Anisotropic chiral Rabi model: lowest level of a sector

A doublet (σz = ±1, σ₊ = σ₋† = |↑⟩⟨↓|) couples to untruncated oscillators a and b. In units of a's quantum,
H = a†a + 0.75b†b + 0.5σz + (aσ₊ + a†σ₋) + 0.4(b†σ₊ + bσ₋).
Enclose the lowest energy E among the states that H connects to |0,0,↓⟩ (no quanta in a, none in b).

Bounds are rounded outwards (lower ones down, upper ones up). Gaps, misses and percentage errors come from the printed numbers.

aσ₊ annihilates |0,0,↓⟩, and b†σ₊ and a†σ₋ alternately generate |0,0,↓⟩, |0,1,↑⟩, |1,1,↓⟩, |1,2,↑⟩, |2,2,↓⟩, …. In this chain d(n) = ⟨n|H|n⟩ and β(n) = ⟨n−1|H|n⟩², counting sites from 0.
|j,j,↓⟩: d(2j) = j + 0.75j − 0.5 = 1.75j − 0.5, β(2j) = j.
|j,j+1,↑⟩: d(2j+1) = j + 0.75(j+1) + 0.5 = 1.75j + 1.25, β(2j+1) = 0.16(j+1).
Thus d = −0.5, 1.25, 1.25, 3, 3, 4.75, 4.75, 6.5, … and β = 0, 0.16, 1, 0.32, 2, 0.48, 3, 0.64, ….

For any weight q > 0, a link can lower the energy by at most qψ(n)² + (β/q)ψ(n−1)², by a completed square. So H ≥ diag R, with R(n) = d(n) − q(n) − β(n+1)/q(n+1) and q(0) = 0. The weights q(2j) = 1.6j and q(2j+1) = 1.25(j+1) give
R(2j) = 1.75j − 0.5 − 1.6j − 0.128 = 0.15j − 0.628,
R(2j+1) = 1.75j + 1.25 − 1.25(j+1) − 0.625 = 0.5j − 0.625.
So R = −0.628, −0.625, −0.478, −0.125, −0.328, … and E ≥ R(0) = −0.628.

Now keep sites 0 to 4 exact. For the tail, q(2j) = 1.25j and q(2j+1) = 1.25(j+1) give
R(2j) = 1.75j − 0.5 − 1.25j − 0.128 = 0.5j − 0.628,
R(2j+1) = 1.75j + 1.25 − 1.25(j+1) − 0.8 = 0.5j − 0.8.
Beyond site 4, R(n) ≥ R(5) = 0.2 ≥ x = −0.6226, so there the pivots of H − x, eliminated inwards by p(n) = d(n) − x − β(n+1)/p(n+1), are at least q(n). From q(5) = 3.75, rounding down:
p(4): 3.6226 − 0.48/3.75 → 3.4946
p(3): 3.6226 − 2/3.4946 → 3.0502
p(2): 1.8726 − 0.32/3.0502 → 1.7676
p(1): 1.8726 − 1/1.7676 → 1.3068
p(0): 0.1226 − 0.16/1.3068 → 0.0001
All are positive, so E ≥ −0.6226. The state ψ = (100, −31, 17, −3, 1) has Σψ² = 11260 and Σdψ² = −5000 + 1201.25 + 361.25 + 27 + 3 = −3407.5, and the links subtract 2(3100√0.16 + 527√1 + 51√0.32 + 3√2) ≥ 3600.1, so ⟨H⟩ ≤ (−3407.5 − 3600.1)/11260 ≤ −0.6223.

The coupling lowers the level by S = d(0) − E ≈ 0.122. Each row is a separate certificate, whose pivots keep more digits than the worked ones.
last site kept | lower (pivots) | upper (chain cut there) | gap/S | time
1 | −0.646 | −0.587 | 0.48 | 2 ms
2 | −0.6231 | −0.6198 | 0.027 | 3 ms
3 | −0.62268 | −0.62201 | 0.0055 | 3 ms
4 | −0.622448 | −0.622428 | 1.6e-4 | 2 ms
5 | −0.6224437 | −0.6224413 | 2.0e-5 | 2 ms
6 | −0.622442930 | −0.622442888 | 3.4e-7 | 3 ms

The bound −0.628 misses by 4.6% of S, of which 86% is ⟨R⟩ − R(0) and 14% the dropped squares. Uncertified, ⟨a†a⟩ ≈ 0.0279, ⟨b†b⟩ ≈ 0.112 and ⟨σz⟩ ≈ −0.832.

Second-order perturbation theory about site 0 gives −0.5 − 0.16/1.75 ≈ −0.5914, which is too high by 25% of S. Fourth order adds (0.16/1.75²)(0.16/1.75 − 1/1.75) ≈ −0.0251, and the sum, −0.6165, is too high by 4.9% of S.

With the couplings scaled by λ, new round weights, and the miss and S taken from each row's upper bound:
λ | bound from the least R | E | its miss/S
0.25 | −0.506250 | [−0.505814, −0.505813] | 7.5%
0.5 | −0.53200 | [−0.52452, −0.52451] | 31%
1.5 | −1.000 | [−0.887, −0.886] | 30%
2 | −1.780 | [−1.387, −1.386] | 44%
3 | −4.78 | [−2.85, −2.84] | 83%